Bound states of a network with two attractive vertices and four leads

The wires are AB, AC, BD, BL, DE, EF, FG, FH, FI, HJ, JK, JL, LM of length 1. Half-infinite leads start at D, G and J (two of them). A continuous ψ has the energy ∫ψ′² + Σαψ(vertex)², with α = −1/2 at A and E; α = 0 at F, J and L; α = 1 at G, H, I and M; α = 2 at K; α = 3 at B, C and D. Count the levels λ = −κ² below the continuum, and bound them.

Bounds on λ and κ are rounded outwards (lower ones down, upper ones up).

For given vertex values, named after the vertices, the least energy is approached with ψ linear on the wires and nearly constant on the leads:

3A²/2 + 6B² + 4C² + 5D² + 3E²/2 + 4F² + 2G² + 3H² + 2I² + 3J² + 3K² + 3L² + 2M² − 2AB − 2AC − 2BD − 2BL − 2DE − 2EF − 2FG − 2FH − 2FI − 2HJ − 2JK − 2JL − 2LM
= 4(C − A/4)² + (5/4)(A − 4B/5)² + 2(G − F/2)² + 2(I − F/2)² + 3(K − J/3)² + 2(M − L/2)² + (26/5)(B − 5D/26 − 5L/26)² + (125/26)(D − 26E/125 − L/25)² + (323/250)(E − 250F/323 − 10L/323)² + (719/323)(F − 323H/719 − 10L/719)² + (1834/719)(H − 719J/1834 − 5L/917)² + (12515/5502)(J − 5532L/12515)² + (46401/25030)L².

No square is negative, so nothing lies below zero.

Cutting every wire at its midpoint lowers all levels, and forcing ψ = 0 at a vertex's neighbours raises the lowest. Either way, each attractive vertex is left at the centre of a star, whose κ solves one equation.

vertex | cut star | pinned star
A, E | κ[2 tanh(κ/2)] = 1/2, κ ≤ 0.723 | unbound: Σ1/ℓ = 2 ≥ 1/2

So the stars only exclude levels below −0.523.

With R the inverse of the zero-energy form's matrix, changing one α by −1/Rᵥᵥ makes that form singular, and a level passes through zero.

vertex | α | Rᵥᵥ | the count becomes
A | −1/2 | 0.9435 | 1 for α < about −1.56
B | 3 | 0.2242 | 1 for α < about −1.46
C | 3 | 0.30897 | 1 for α < about −0.237
D | 3 | 0.2576 | 1 for α < about −0.882
E | −1/2 | 1.1045 | 1 for α < about −1.41
F | 0 | 0.5468 | 1 for α < about −1.83
G | 1 | 0.6367 | 1 for α < about −0.571
H | 1 | 0.4768 | 1 for α < about −1.10
I | 1 | 0.6367 | 1 for α < about −0.571
J | 0 | 0.5450 | 1 for α < about −1.83
K | 2 | 0.3939 | 1 for α < about −0.539
L | 0 | 0.5394 | 1 for α < about −1.85
M | 1 | 0.6349 | 1 for α < about −0.575